Three different atoms in a one-dimensional trap

Atoms A, B and C of masses 6, 6 and 1 move on a continuous line, each in a harmonic trap with ħ = ω = 1. Pairs repel by gδ(x − x′), with g(AB) = 0, g(AC) = 1 and g(BC) = 0.5. E is the lowest level of odd parity of the internal motion, without the centre of mass's ½.

Bounds are rounded outwards (lower ones down, upper ones up). Gaps come from the printed numbers.

In mass-scaled coordinates this is a plane oscillator, where a pair of reduced mass μ makes a δ line of strength γ = g√μ: 1√(6/7) = 0.92582 for AC and 0.5√(6/7) = 0.46291 for BC. Each ordering fills a wedge of angle φ, with cos²φ = 3 × (6/7)/6² = 1/14 (74.50°) for BAC, cos²φ = 3 × (6/7)/6² = 1/14 (74.50°) for ABC and cos²φ = (6/7) × (6/7)/1² = 36/49 (31.00°) for ACB. Free levels are 2, 2, 4, 4, 4, 4, 6, 6, …, and hard cores on all three pairs give 1 + 180°/74.50° in BAC, so 2 ≤ E ≤ 3.417.

In the free states with (1, 0) and (0, 1) quanta along and across AB, √π V = 0.92582 × [[1/14, 0.2575], [0.2575, 13/14]] + 0.46291 × [[1/14, −0.2575], [−0.2575, 13/14]] ≈ [[0.099, 0.119], [0.119, 1.290]], with eigenvalues 0.087 and 1.302, so first order estimates 2 + 0.087/√π = 2.049.

Weinstein weakens each line by letting it act on only n Hermite modes. With G their free resolvent, each negative eigenvalue of 1/γ + G(ε) is a level lifted above ε. Take ε = 2.03 and the mode x exp(−x²/2), which leaves 0.53 for the motion across. On one line G = Γ(−0.015)/2Γ(0.485) = −18.4123. Between lines whose directions differ by θ, √π G = Σⱼ C(2j, j) 4⁻ʲ cos²ʲ⁻¹θ (cos²θ − 2j sin²θ)/(2j + 2 − ε):
AC and BC, θ = 180° − 31.00°: −√(36/49) × [−1/0.03 + (5/49)/1.97 − (216/2401)/3.97 − (2430/16807)/5.97 − 0.150/7.97 + …], so the whole series gives G = 16.1497.
On AC and BC, 1/γ + G = [[1.0801 − 18.4123, 16.1497], [16.1497, 2.1602 − 18.4123]], with eigenvalues −33.0 and −0.633. Of two free levels under 2.03, none can stay, so E ≥ 2.03. At 2.08, [[−5.573, 6.075], [6.075, −4.493]] lifts one of two, too few.

Rayleigh–Ritz with polynomials in each wedge's polar coordinates gives upper bounds. Gaps are relative to the shift from 2, about 0.0393.
n | trial functions | lower | upper | gap | time
1 | 6 | 2.0391 | 2.0425 | 8.7% | 70 ms
2 | 18 | 2.03931 | 2.03945 | 0.36% | 90 ms
4 | 60 | 2.0393361 | 2.0393412 | 0.013% | 0.12 s
8 | 126 | 2.03933975 | 2.03934051 | 0.0019% | 0.21 s
So 2.03933975 ≤ E ≤ 2.03934051. Eight modes give 2.000 without AC (whose trial ⟨V⟩ is 0.010) and 2.000 without BC (whose trial ⟨V⟩ is 0.022).

The same methods enclose the other low levels of this symmetry.
level | free | bounds (lower at n = 8) | all cores hard
second | 2 | [2.552253, 2.552259] | 1 + 180°/74.50° ≈ 3.416 in ABC
third | 4 | [4.031949, 4.031951] | 3 + 180°/74.50° ≈ 5.416 in BAC
fourth | 4 | [4.149056, 4.149058] | 3 + 180°/74.50° ≈ 5.416 in ABC
fifth | 4 | [4.270454, 4.270457] | 1 + 360°/74.50° ≈ 5.832 in BAC
sixth | 4 | [4.523410, 4.523425] | 1 + 360°/74.50° ≈ 5.832 in ABC

Scaling all couplings:
g(AC), g(BC) | lower at n = 16 | upper
0.1, 0.05 | 2.0048068 | 2.0048069
0.5, 0.25 | 2.0218695 | 2.0218697
2, 1 | 2.0655991 | 2.0656001
10, 5 | 2.142667 | 2.142703